Barta bounds for the 6fδ level of NH⁷⁺ at R = 5

An electron in ℝ³ has H = −½Δ − 7/r_A − 1/r_B in atomic units, with A and B fixed 5 apart. With ξ = (r_A+r_B)/5 and η = (r_B−r_A)/5, 6fδ is ρ²e^(2iφ)f(ξ)g(η), in cylindrical ρ and φ, where f has 2 nodes and g has one node. We enclose its energy E without any integral.

Bounds are rounded outwards (lower ones down, upper ones up). Gaps come from the printed bounds.

For E = −(2/25)p², 2r_Ar_B(H−E) acts on fg as the sum of
X = −(ξ²−1)∂² − 6ξ∂ + p²(ξ²−1) − 40ξ and Y = −(1−η²)∂² + 6η∂ + p²(1−η²) − 30η.
X's third eigenvalue α and Y's second β grow with p and cancel at 6fδ, so α + β ≥ 0 at some p proves E ≥ −(2/25)p². Barta's inequality, applied between the nodes, keeps them within the ranges of Xf/f and Yg/g for trial functions with the right numbers of nodes. These ratios have poles unless Xf and Yg vanish at the nodes.

From below, take p = 3.2, t = (ξ−1)/(ξ+1) in [0,1), and f = (ξ+1)^(3.25) e^(−3.2ξ)h(t). Then Xf/f has the term (6.4×6.25 − 40)ξ = 0, and the rest is −30.55 − 17.0625t − [t(1−t)²h″ + (3 − 8.3t − 7.5t²)h′]/h. Put h = (t−0.1902)(t−0.3964)exp(∫v dt) with v ≈ 0.2440 − 0.0231t, which makes Xf vanish at 0.1902 and 0.3964. That makes the rest
−7.9409 − 0.2925t + 0.5893t² − 0.1402t³ + 0.0123t⁴ − 0.0005t⁵,
whose turning and end values are −7.9409 at t = 0, −7.9796 at 0.27 and −7.7725 at 1. So α ≥ −7.980.
Put g = (η−0.659)exp(∫v dη) with v = ℓ + (η−0.659)(−0.134), where ℓ ≈ 3.4947 has the least degree that makes Yg vanish at 0.659. Then Yg/g = 10.24 − 30η − 10.24η² − (1−η²)(12.7037 − 0.9602η + 0.0180η²) + 6η(3.5830 − 0.134η) − (−10.8740 − 6.9893η + 0.268η²), the last bracket coming from differentiating the factor (η−0.659). That is
8.4103 − 0.5526η + 1.3737η² − 0.9602η³ + 0.0180η⁴,
whose turning and end values are 11.3148 at η = −1, 8.3423 at 0.29, 8.3717 at 0.69 and 8.2892 at 1. So β ≥ 8.289, α + β ≥ 0.309, and E ≥ −(2/25)(3.2)² ≥ −0.8192. Here and below, coefficients are shown rounded, but each step and value uses the exact ones.

From above, take p = 3.15, and f = (ξ+1)^(3.34) e^(−3.15ξ)h(t). Then Xf/f has the term (6.3×6.34 − 40)ξ ≤ −0.058, and the rest is −31.062 − 17.836t − [t(1−t)²h″ + (3 − 7.92t − 7.68t²)h′]/h. Put h = (t−0.196)(t−0.404)exp(∫v dt) with v ≈ 0.262 − 0.017t, which makes Xf vanish at 0.196 and 0.404. That makes the rest
−9.117 − 0.584t + 0.830t² − 0.132t³ + 0.009t⁴ − 0.0003t⁵,
whose turning and end values are −9.117 at t = 0, −9.226 at 0.39 and −8.993 at 1. Adding the ξ term's −0.058, α ≤ −9.05.
Put g = (η−0.66)exp(∫v dη) with v = ℓ + (η−0.66)(−0.42), where ℓ ≈ 3.508 has the least degree that makes Yg vanish at 0.66. Then Yg/g = 9.923 − 30η − 9.923η² − (1−η²)(13.909 − 3.180η + 0.176η²) + 6η(3.785 − 0.42η) − (−11.471 − 7.016η + 0.84η²)
= 7.484 + 2.908η + 0.450η² − 3.180η³ + 0.176η⁴,
whose turning and end values are 8.382 at η = −1, 6.551 at −0.50, 8.729 at 0.62 and 7.839 at 1. So β ≤ 8.73, α + β ≤ −0.32, and E ≤ −(2/25)(3.15)² ≤ −0.793.

At p = 3.2, α's floor −7.980 becomes −11.35 with the node 0.1902 at 0.1802, −52.21 with the node 0.1902 at 0.2002, −58.78 with the node 0.3964 at 0.3864 and −11.17 with the node 0.3964 at 0.4064. At p = 3.2, β's floor 8.289 becomes 2.45 with the node 0.659 at 0.609, 2.49 with the node 0.659 at 0.709 and 8.10 without the coefficient −0.134. Without (ξ+1)^(3.25), Xf/f would fall like −20.8ξ and give no bound.

Tuning p, the nodes and the polynomials in the two exponents, of the listed degrees in t and η, gives these bounds on E. It starts from a fit to the finite-difference results below. The slack is how far the floors lie under α and β at the true p.
degrees | lower | upper | gap/(−E) | slack under α, β | time
2, 1 | −0.817 | −0.761 | 6.9% | 0.004, 0.3 | 0.1 s
2, 2 | −0.8133 | −0.8045 | 1.1% | 0.004, 0.05 | 0.1 s
3, 3 | −0.8126 | −0.8111 | 0.18% | 3×10⁻⁵, 0.009 | 0.1 s
3, 4 | −0.81250 | −0.81226 | 0.030% | 3×10⁻⁵, 0.002 | 0.1 s
4, 5 | −0.812464 | −0.812405 | 0.0073% | 4×10⁻⁶, 0.0004 | 0.1 s
5, 7 | −0.8124569 | −0.8124542 | 0.00033% | <10⁻⁶, 3×10⁻⁵ | 0.2 s
6, 9 | −0.81245646 | −0.81245624 | 2.7×10⁻⁵% | <10⁻⁶, 5×10⁻⁶ | 0.3 s

Finite differences, uncertified, give E ≈ −0.812456 and α = −β ≈ −8.317, with f vanishing at t ≈ 0.192 and 0.398 and g vanishing at η ≈ 0.659.